Stacking of close-packed layers, with J₁, J₂ and J₄

An infinite stack of close-packed layers has each layer in position A, B or C, unlike the one below. Let σᵢ = +1 if the step to layer i is A→B, B→C or C→A, and −1 otherwise. The energy is the sum over i of w = −J₁σᵢ₋₁σᵢ − J₂σᵢ₋₂σᵢ − J₄σᵢ₋₄σᵢ. Bound the least energy per layer, E₀, over all sequences, for (J₁, J₂, J₄) = (2, −3, −1) and (2, 1, −1).

Call a layer h if its two neighbours have the same position, and c otherwise. Then σ changes sign exactly at the h layers, so the letters fix every term. A sequence is a walk v → v′ on 8 states, the last three symbols, and w(x) is the cost of appending x. For any function u, u(v′) − u(v) telescopes, so E₀ ≥ min [w + u(v′) − u(v)] over all steps. Any cycle's mean cost is an upper bound, and the best u reaches the minimum mean cycle.

For (2, −3, −1), no step is cheaper than appending c to cch, so E₀ ≥ −2 − 3 − 1 = −6. Howard's policy iteration chooses one step p from each state, at first the cheapest. It keeps the best cycle, reroutes the states that miss it, and solves u(v) = w − (cycle mean) + u(v′) along p. The next round takes the steps of least w + u(v′). The table gives each round's p, after rerouting, and its u.

v | w(c) | w(h) | p₁ | u₁
ccc | 2 | −2 | h | 0
cch | −6 | 6 | c | 0
chc | 0 | 0 | c | 4
chh | −4 | 4 | c | 0
hcc | 0 | 0 | c | 2
hch | −4 | 4 | c | 2
hhc | 2 | −2 | h | 2
hhh | −6 | 6 | c | −2

Round 1: repeating (hccc) = 8H gives E₀ ≤ −2. Take u = u₁. Then no excess Δ = w + u(v′) − u(v) + 2 is negative:

v | u | Δ(c) | Δ(h)
ccc | 0 | 4 | 0
cch | 0 | 0 | 8
chc | 4 | 0 | 0
chh | 0 | 0 | 4
hcc | 2 | 0 | 0
hch | 2 | 0 | 4
hhc | 2 | 4 | 0
hhh | −2 | 0 | 8

Δ vanishes along hch → chc → hch, which repeats (ch), the polytype 4H with layers ABCB, so E₀ = J₂ − J₄ = −2. Other cycles, such as (cch) = 6H and (ccch) = 8H, have no excess either. In all, 7 steps on 5 states lie on such cycles. The largest eigenvalue of their adjacency matrix is the root 1.4656 of x³ − x² − 1, whose logarithm, 0.382, is the residual entropy per layer. Now vary J₂ alone. As E₀ is concave, certificates at the crossings and limits (not shown) prove the whole table.

a ground state | E₀ | range
(ch) = 4H | 1 + J₂ | J₂ ≤ −3
(ccch) = 8H | −2 | −3 ≤ J₂ ≤ 1
(c) = 3C | −1 − J₂ | J₂ ≥ 1

For (2, 1, −1), no step is cheaper than appending c to chc, so E₀ ≥ −2 − 1 − 1 = −4.

v | w(c) | w(h) | p₁ | u₁
ccc | −2 | 2 | c | 0
cch | −2 | 2 | c | −4
chc | −4 | 4 | c | −4
chh | 0 | 0 | c | 0
hcc | −4 | 4 | c | −2
hch | 0 | 0 | c | −2
hhc | −2 | 2 | c | −2
hhh | −2 | 2 | c | −2

Round 1: repeating (c) = 3C gives E₀ ≤ −2. Take u = u₁. Then no excess Δ = w + u(v′) − u(v) + 2 is negative:

v | u | Δ(c) | Δ(h)
ccc | 0 | 0 | 0
cch | −4 | 0 | 8
chc | −4 | 0 | 8
chh | 0 | 0 | 0
hcc | −2 | 0 | 4
hch | −2 | 0 | 4
hhc | −2 | 0 | 4
hhh | −2 | 0 | 4

Δ vanishes along ccc → ccc, which repeats (c), the polytype 3C with layers ABC, so E₀ = −J₁ − J₂ − J₄ = −2. Other cycles, such as (ccch) = 8H, have no excess either. In all, 5 steps on 4 states lie on such cycles. The largest eigenvalue of their adjacency matrix is the root 1.3803 of x⁴ − x³ − 1, whose logarithm, 0.322, is the residual entropy per layer. Now vary J₂ alone.

a ground state | E₀ | range
(ch) = 4H | 1 + J₂ | J₂ ≤ −3
(ccch) = 8H | −2 | −3 ≤ J₂ ≤ 1
(c) = 3C | −1 − J₂ | J₂ ≥ 1